NH₃⁹⁺ as two crossed pairs: a two-sided bound from Temple's inequality, with the next level bounded by Sturmians

An electron moves around these fixed nuclei, with positions (x, y, z) in bohr:
  1: charge 7 at (0.001, 0, 0.001)
  2: charge 1 at (−0.059, 0.06, −0.143)
  3: charge 1 at (−0.059, −0.06, −0.143)
  4: charge 1 at (−0.119, 0, 0.001)
E is the ground-state energy. In atomic units, without the constant repulsion between the nuclei, H = −∇²/2 + V, where V is the sum over the nuclei of −(charge)/(distance from the nucleus). Write Δ for ∇².
A variational calculation with many Gaussians gives E ≈ −40.650 (computed). It guides the search, but the proof does not rely on it. The task is to bound E from both sides, without a basis set. Proved bounds are rounded outwards at each step, and the window comes from the printed bounds.

Let E₁ be the next level among states that are even in y, as the lowest one is. On these states (H − E)(H − E₁) ≥ 0, as no level lies between. For a trial state with mean ⟨H⟩ < E₁ and variance σ² = ⟨H²⟩ − ⟨H⟩², that gives
  ⟨H⟩ − σ²/(E₁ − ⟨H⟩) ≤ E ≤ ⟨H⟩ (Temple's inequality).
E₁ may be replaced by a proved lower bound that is still above ⟨H⟩, but not by a variational estimate, which is too high. So first bound E₁ from below.

Let T = (k² − ∇²)/2. By the Birman–Schwinger principle, H has as many levels below −k²/2 as −kT⁻¹V has eigenvalues above k. For one nucleus of charge Z, that operator's eigenvalues are Z/n, and its eigenfunctions are the Sturmians of shell n, which are hydrogen-like orbitals that all have the exponent k. Keep the shells n ≤ N on each nucleus, and raise its other eigenvalues to Z/(N + 1). In the inner product ⟨f|T|g⟩, that gives
  −kT⁻¹V ≤ C + F,
where the number C is the sum of Z/(N + 1) over the nuclei, and F is the sum of Z(1/n − 1/(N + 1)) times the projection on each shell that is kept. F has finite rank, so its eigenvalues are those of a small matrix of the Sturmians' overlaps. These are polynomials times exponentials, such as (1 + kR) exp(−kR) for two 1s Sturmians a distance R apart. If C plus F's second largest eigenvalue on these states is at most k, then E₁ ≥ −k²/2. Each step tries one more shell on each group of nuclei, up to N = 3, and keeps the best if it gains enough. Here are the smallest such k, rounded up, as shells are added, where N is listed for the groups of nuclei {1}, {2, 3} and {4}:
  N | size of the matrix | C | k | F's two largest eigenvalues | −k²/2, rounded down
  1, 1, 1 | 3 | 5.000 | 5.28 | 4.557, 0.280 | −14.0
One more step, not shown, raises the bound by less than 5% of its distance from the computed E, so it is not kept. At k = 5.28, the condition was verified in interval arithmetic, which proves E₁ ≥ −14.

Terms that are alike share a coefficient, and are written as sums:
  Σ is over all the nuclei
  Σ_A is over nucleus 1
  Σ_B is over nuclei 2 and 3
  Σ_C is over nucleus 4
  Σ_K is over the pair (1, 4), 0.12 apart
  Σ_M is over the pairs (1, 2) and (1, 3), 0.17 apart
  Σ_N is over the pairs (2, 4) and (3, 4), 0.17 apart
Inside a sum, a is the electron's distance from the first nucleus and b from the second. So |∇a| = 1 and Δa = 2/a, and c = ∇a·∇b is the cosine of the angle between the directions to the two nuclei. Also r² = x² + y² + z².

Now take ψ = P, with P a combination of Slater-like functions, so that Hψ = VP − ΔP/2. The variance is the mean square of Hψ/ψ − ⟨H⟩, the deviation of the local energy. The tables of regions show where that is large, but do not steer the search. Each round scans a fixed list of functions, with exponents and constants sized from the variational calculation, skipping any that are nearly combinations of those in use. Of the candidates that do not raise ⟨H⟩ too far, it keeps the one that gives the least σ². The others shown are sampled afterwards, favouring a low σ² or ⟨H⟩ but leaving out near-ties with the one kept. These rounds are only computed, and the last state is then treated rigorously.

Using the computed E, draw an exponent at random near 0.9√(−2E), and round it. Start with equal orbitals on all the nuclei, P = Σ(exp(−8a)).
Then ⟨H⟩ ≈ −36.1 and σ² ≈ 700. Temple's correction is about 700/22 ≈ 32.

Round 1. The variance comes from these regions:
  region | probability | share of σ² | mean deviation there
  within 0.05 of nucleus 1 | 2% | 26% | −90
  within 0.05 of nucleus 2 or 3 | 3% | 36% | 60
  within 0.05 of nucleus 4 | 2% | 14% | 47
  in between | 84% | 24% | −2
  over 0.3 from every nucleus | 9% | under 0.5% | 0.4
Some of the candidates have these Laplacians:
  f = Σ_A(exp(−20a)), Δf = Σ_A((400 − 40/a) exp(−20a)).
  f = Σ_B(exp(−8a)), Δf = Σ_B((64 − 16/a) exp(−8a)).
  f = Σ_M(exp(−6.4a − 1.6b)), Δf = Σ_M((−12.8/a − 3.2/b + 2.56(17 + 8c)) exp(−6.4a − 1.6b)).
  f = Σ_K(b exp(−8a)), Δf = Σ_K((2/b − 16b/a + 64b − 16c) exp(−8a)).
  f = Σ_K((a + b) exp(−4a − 4b)), Δf = Σ_K((2/a + 2/b − 32 − 8a/b − 8b/a + 32a + 32b − 16c + 32ac + 32bc) exp(−4a − 4b)).
  f = Σ_M(exp(−8a)/(0.5 + b)), Δf = Σ_M((−16/(a(0.5 + b)) + 64/(0.5 + b) − 2/(b(0.5 + b)²) + 16c/(0.5 + b)² + 2/(0.5 + b)³) exp(−8a)).
With the coefficients that minimize σ² for each of the 90 candidates, the results include:
  function | its coefficient | ⟨H⟩ | σ²
  Σ_A(exp(−20a)) | 0.73 | −37.16 | 524
  Σ_B(exp(−8a)) | −0.63 | −37.98 | 548
  Σ_M(exp(−6.4a − 1.6b)) | 80 | −40.36 | 33.5
  Σ_K(b exp(−8a)) | 15 | −36.40 | 336
  Σ_K((a + b) exp(−4a − 4b)) | 9.4 | −34.59 | 488
  Σ_M(exp(−8a)/(0.5 + b)) | 4.2 | −40.48 | 39.0
Keep Σ_M(exp(−6.4a − 1.6b)). Rounded, P = Σ(exp(−8a)) + 80 Σ_M(exp(−6.4a − 1.6b)).
Then ⟨H⟩ ≈ −40.4 and σ² ≈ 34. Temple's correction is about 34/26 ≈ 1.3.

Round 2. The variance comes from these regions:
  region | probability | share of σ² | mean deviation there
  within 0.05 of nucleus 1 | 4% | 39% | −14
  within 0.05 of nucleus 2 or 3 | 2% | 1% | 2.8
  within 0.05 of nucleus 4 | 1% | 25% | −21
  in between | 84% | 30% | 0.4
  over 0.3 from every nucleus | 9% | 5% | 4.2
Some of the candidates have these Laplacians:
  f = Σ_K(exp(−8a − 4b)), Δf = Σ_K((−16/a − 8/b + 80 + 64c) exp(−8a − 4b)).
  f = Σ_K(ab exp(−4a − 4b)), Δf = Σ_K((2a/b + 2b/a − 8a(2 + c) − 8b(2 + c) + 2c + 32ab(1 + c)) exp(−4a − 4b)).
With the coefficients that minimize σ² for each of the 89 candidates, the results include:
  function | its coefficient | ⟨H⟩ | σ²
  Σ_M(exp(−8a)/(0.5 + b)) | 4.9 | −40.53 | 15.5
  Σ_K(exp(−8a − 4b)) | 50 | −40.59 | 9.24
  Σ_K(ab exp(−4a − 4b)) | −250 | −40.48 | 22.2
  Σ_A(exp(−20a)) | 2.8 | −40.39 | 19.9
Keep Σ_K(exp(−8a − 4b)). Rounded, P = Σ(exp(−8a)) + 90 Σ_M(exp(−6.4a − 1.6b)) + 50 Σ_K(exp(−8a − 4b)).
Then ⟨H⟩ ≈ −40.59 and σ² ≈ 9.3. Temple's correction is about 9.3/27 ≈ 0.34.

Round 3. The variance comes from these regions:
  region | probability | share of σ² | mean deviation there
  within 0.05 of nucleus 1 | 4% | 40% | −4
  within 0.05 of nucleus 2 or 3 | 2% | 2% | −1.4
  within 0.05 of nucleus 4 | 2% | 3% | 1.4
  in between | 84% | 46% | −0.1
  over 0.3 from every nucleus | 8% | 9% | 3.0
Some of the candidates have these Laplacians:
  f = Σ_K((a² − b²) exp(−20a)), Δf = Σ_K((−120a + 40b²/a + 400a² − 400b² + 80bc) exp(−20a)).
  f = Σ_M((a² − b²) exp(−15a)), Δf = Σ_M((−90a + 30b²/a + 225a² − 225b² + 60bc) exp(−15a)).
  f = r² exp(−8√(0.03 + r²)), Δf = (6 + 64r⁴/(0.03 + r²) + 8r⁴/((0.03 + r²)√(0.03 + r²)) − 56r²/√(0.03 + r²)) exp(−8√(0.03 + r²)).
  f = x exp(−15√(0.03 + r²)), Δf = (225r²x/(0.03 + r²) + 15r²x/((0.03 + r²)√(0.03 + r²)) − 75x/√(0.03 + r²)) exp(−15√(0.03 + r²)).
  f = Σ_C(exp(−8a)), Δf = Σ_C((64 − 16/a) exp(−8a)).
  f = Σ_A(a³ exp(−8a)), Δf = Σ_A((12a − 64a² + 64a³) exp(−8a)).
With the coefficients that minimize σ² for each of the 88 candidates, the results include:
  function | its coefficient | ⟨H⟩ | σ²
  Σ_K((a² − b²) exp(−20a)) | −150 | −40.591 | 4.37
  Σ_M((a² − b²) exp(−15a)) | −59 | −40.601 | 2.74
  r² exp(−8√(0.03 + r²)) | −100 | −40.617 | 8.43
  x exp(−15√(0.03 + r²)) | 110 | −40.586 | 9.14
  Σ_C(exp(−8a)) | −1.4 | −40.587 | 8.91
  Σ_A(a³ exp(−8a)) | −160 | −40.614 | 8.56
Keep Σ_M((a² − b²) exp(−15a)). Rounded, P = Σ(exp(−8a)) + 34 Σ_M(exp(−6.4a − 1.6b)) + 16 Σ_K(exp(−8a − 4b)) − 60 Σ_M((a² − b²) exp(−15a)).
Then ⟨H⟩ ≈ −40.60 and σ² ≈ 2.7. Temple's correction is about 2.7/27 ≈ 0.10.

Round 4. The variance comes from these regions:
  region | probability | share of σ² | mean deviation there
  within 0.05 of nucleus 1 | 4% | 8% | within ±0.05
  within 0.05 of nucleus 2 or 3 | 2% | 2% | 0.7
  within 0.05 of nucleus 4 | 2% | 4% | −1.2
  in between | 84% | 55% | −0.3
  over 0.3 from every nucleus | 8% | 31% | 3.0
Some of the candidates have these Laplacians:
  f = Σ_N(exp(−4a − 4b)), Δf = Σ_N((−8/a − 8/b + 32 + 32c) exp(−4a − 4b)).
  f = Σ_N(b² exp(−8a)), Δf = Σ_N((6 − 16b²/a + 64b² − 32bc) exp(−8a)).
  f = Σ_C(a³ exp(−8a)), Δf = Σ_C((12a − 64a² + 64a³) exp(−8a)).
  f = z exp(−15√(0.03 + r²)), Δf = (225r²z/(0.03 + r²) + 15r²z/((0.03 + r²)√(0.03 + r²)) − 75z/√(0.03 + r²)) exp(−15√(0.03 + r²)).
With the coefficients that minimize σ² for each of the 87 candidates, the results include:
  function | its coefficient | ⟨H⟩ | σ²
  Σ_N(exp(−4a − 4b)) | 3.0 | −40.602 | 2.59
  Σ_N(b² exp(−8a)) | −12 | −40.637 | 1.49
  Σ_K(ab exp(−4a − 4b)) | −52 | −40.632 | 1.31
  Σ_C(a³ exp(−8a)) | −78 | −40.630 | 1.70
  z exp(−15√(0.03 + r²)) | 39 | −40.602 | 2.68
Keep Σ_K(ab exp(−4a − 4b)). Rounded, P = Σ(exp(−8a)) + 35 Σ_M(exp(−6.4a − 1.6b)) + 14 Σ_K(exp(−8a − 4b)) − 60 Σ_M((a² − b²) exp(−15a)) − 50 Σ_K(ab exp(−4a − 4b)).
Then ⟨H⟩ ≈ −40.633 and σ² ≈ 1.3. Temple's correction is about 1.3/27 ≈ 0.048.

Round 5. The variance comes from these regions:
  region | probability | share of σ² | mean deviation there
  within 0.05 of nucleus 1 | 4% | 13% | 0.9
  within 0.05 of nucleus 2 or 3 | 2% | 9% | 1.8
  within 0.05 of nucleus 4 | 2% | 4% | −1.0
  in between | 85% | 64% | −0.1
  over 0.3 from every nucleus | 7% | 10% | 0.4
Some of the candidates have these Laplacians:
  f = Σ_N(a² exp(−8b)), Δf = Σ_N((6 − 16a²/b + 64a² − 32ac) exp(−8b)).
  f = Σ_A(a exp(−8a)), Δf = Σ_A((2/a − 32 + 64a) exp(−8a)).
  f = Σ_K((b² − a²) exp(−20b)), Δf = Σ_K((40a²/b − 120b − 400a² + 80ac + 400b²) exp(−20b)).
With the coefficients that minimize σ² for each of the 85 candidates, the results include:
  function | its coefficient | ⟨H⟩ | σ²
  Σ_N(a² exp(−8b)) | 11 | −40.641 | 0.986
  Σ_A(a exp(−8a)) | 7.8 | −40.633 | 1.18
  Σ_K((a + b) exp(−4a − 4b)) | 14 | −40.641 | 0.767
  Σ_K((b² − a²) exp(−20b)) | −17 | −40.632 | 1.24
  Σ_A(a³ exp(−8a)) | no gain (meaning under about 1%)
Keep Σ_K((a + b) exp(−4a − 4b)). Rounded, P = Σ(exp(−8a)) + 42 Σ_M(exp(−6.4a − 1.6b)) + 20 Σ_K(exp(−8a − 4b)) − 76 Σ_M((a² − b²) exp(−15a)) − 110 Σ_K(ab exp(−4a − 4b)) + 14 Σ_K((a + b) exp(−4a − 4b)).
Then ⟨H⟩ ≈ −40.640 and σ² ≈ 0.78. Temple's correction is about 0.78/27 ≈ 0.029.
One more round still finds a gain, but only five rounds were planned, so stop here.

For the last state kept, integration with interval arithmetic on boxes, with separate bounds at the nuclei and far away, gives −40.6424 ≤ ⟨H⟩ ≤ −40.6374 and σ² ≤ 0.790. Temple's correction is at most 0.790/26.6 ≤ 0.0297, which proves −40.6721 ≤ E ≤ −40.6374, a window of 0.035.